Rydberg blockade on a king's graph with vacancies (31 atoms), at detuning Δ = 6

31 atoms sit on a square grid of spacing 1 (dots are empty):
  .  1  2  3  4  5
  6  7  8  9 10  .
 11  . 12 13 14  .
 15 16 17 18  . 19
 20 21 22 23 24 25
 26 27 28 29 30 31
A radius of 1.6 blockades 83 pairs. No such pair may be doubly excited. In units of half the Rabi frequency, H = −Σ σˣᵢ − Δk on the allowed configurations, where k counts excited atoms and Δ = 6. Bound the lowest energy E₀.

Bounds, including those on Hψ/ψ, ⟨k⟩ and the cliques' levels, are rounded outwards (lower ones down, upper ones up) unless marked ≈. Widths come from the printed bounds.

Keeping the blockade only inside the cliques {1,6,7}, {2,3,8,9}, {4,5,10}, {11,15,16}, {12,13,17,18}, {14,19}, {20,21,26,27}, {22,23,28,29}, {24,25,30,31} enlarges the space, which can only lower the energy. Each clique is then a superatom whose drive grows as √size, with lowest level −(6 + √(36 + 4×4))/2 > −6.606, −(6 + √(36 + 4×3))/2 > −6.465 and −(6 + √(36 + 4×2))/2 > −6.317, so E₀ ≥ −5×6.606 − 3×6.465 − 6.317 = −58.742.

Off-diagonal elements are ≤ 0, so E₀ ≥ min Hψ/ψ for any ψ > 0 (Barta). The N(k) configurations with k excitations leave at most F(k) atoms free to be excited. Take ψ = 1.65ᵏ. Then Hψ/ψ (last column) is lowest for an excited set that leaves the most free:
k | N | such a set | its free atoms | F | −k/1.65 − 6k − 1.65F ≥
0 | 1 | {} | {1…31} | 31 | −51.15
1 | 31 | {5} | {1,2,3,6,7,8,9,11…31} | 28 | −52.81
2 | 382 | {19,31} | {1…13,15,16,17,18,20,21,22,23,26,27,28,29} | 25 | −54.47
3 | 2428 | {5,19,31} | {1,2,3,6,7,8,9,11,12,13,15,16,17,18,20,21,22,23,26,27,28,29} | 22 | −56.12
4 | 8664 | {1,3,5,11} | {12,13,14,17…31} | 18 | −56.13
5 | 17,792 | {1,3,5,19,31} | {11,12,13,15,16,17,18,20,21,22,23,26,27,28,29} | 15 | −57.79
6 | 20,845 | {1,3,5,11,12,14} | {20…31} | 12 | −59.44
7 | 13,332 | {1,3,5,11,12,14,20} | {22,23,24,25,28,29,30,31} | 8 | −59.45
8 | 4180 | {1,3,5,11,12,14,20,22} | {24,25,30,31} | 4 | −59.45
9 | 482 | {1,3,5,11,12,14,20,22,24} | {} | 0 | −59.46
So this ψ gives E₀ ≥ −59.46. From above, ψ = 5.5ᵏ weights the rows by N×30.25ᵏ, mostly k = 7 (2.3%), k = 8 (21.7%) and k = 9 (75.8%). The unrounded weights give ⟨k⟩ ≥ 8.733, so E₀ ≤ −(6 + 2/5.5)⟨k⟩ ≤ −55.57.

Now let ψ be any function of k. Barta gives E₀ ≥ −59.45 if every ratio r(k) = ψ(k+1)/ψ(k) has F(k)r(k) ≤ 59.45 − 6k − k/r(k−1). Rounding each down:
  r(0) = 59.45/31 → 1.917
  r(1) = (59.45 − 6 − 1/1.917)/28 → 1.89
  r(2) = (59.45 − 12 − 2/1.89)/25 → 1.855
  r(3) = (59.45 − 18 − 3/1.855)/22 → 1.81
  r(4) = (59.45 − 24 − 4/1.81)/18 → 1.846
  r(5) = (59.45 − 30 − 5/1.846)/15 → 1.782
  r(6) = (59.45 − 36 − 6/1.782)/12 → 1.673
  r(7) = (59.45 − 42 − 7/1.673)/8 → 1.658
  r(8) = (59.45 − 48 − 8/1.658)/4 → 1.656
and finally 59.45 − 54 − 9/1.656 ≈ 0.015 ≥ 0. This is a tridiagonal eigenproblem with squared off-diagonals (k+1)F(k) = 31, 56, 75, 88, 90, 90, 84, 64, 36. Rayleigh's upper bound replaces F(k) by its mean (k+1)N(k+1)/N(k), giving 31, 2²×382/31 ≈ 49.3, 3²×2428/382 ≈ 57.2, 4²×8664/2428 ≈ 57.1, 5²×17792/8664 ≈ 51.3, 6²×20845/17792 ≈ 42.2, 7²×13332/20845 ≈ 31.3, 8²×4180/13332 ≈ 20.1, 9²×482/4180 ≈ 9.34.

Barta's and Rayleigh's bounds, each optimized separately, with parameters counted after symmetry and widths relative to the 2.7358 that driving provably gains below −54:
  ψ(k), from the two tridiagonal eigenvalues (9 parameters): [−59.4423, −55.5859], 141%
  a factor per excited atom (31 parameters, 2 s): [−58.6660, −56.5344], 78%
  × a function of k (39 parameters, 3 s): [−58.5897, −56.5351], 75%
  × a factor per free atom (67 parameters, 21 s): [−57.0848, −56.7040], 14%
  eigenvector (all 68,137 configurations, 1 s): [−56.7359, −56.7358]

With 67 parameters, the ψ found by minimizing ⟨H⟩ has min Hψ/ψ ≈ −85.06, while Barta's best ψ has ⟨H⟩ ≈ −56.50.

Eigenvectors also give E₀ ≥ −54.5936 at Δ = 5.75 and −58.8858 at 6.25. By concavity in Δ, the ground state's ⟨k⟩ lies between 4(56.7358 − 54.5936) = 8.5688 and 4(58.8858 − 56.7358) = 8.6. So a measurement finds one of the 482 maximum independent sets with probability ≥ ⟨k⟩ − 8 ≥ 0.5688 (numerically 0.65).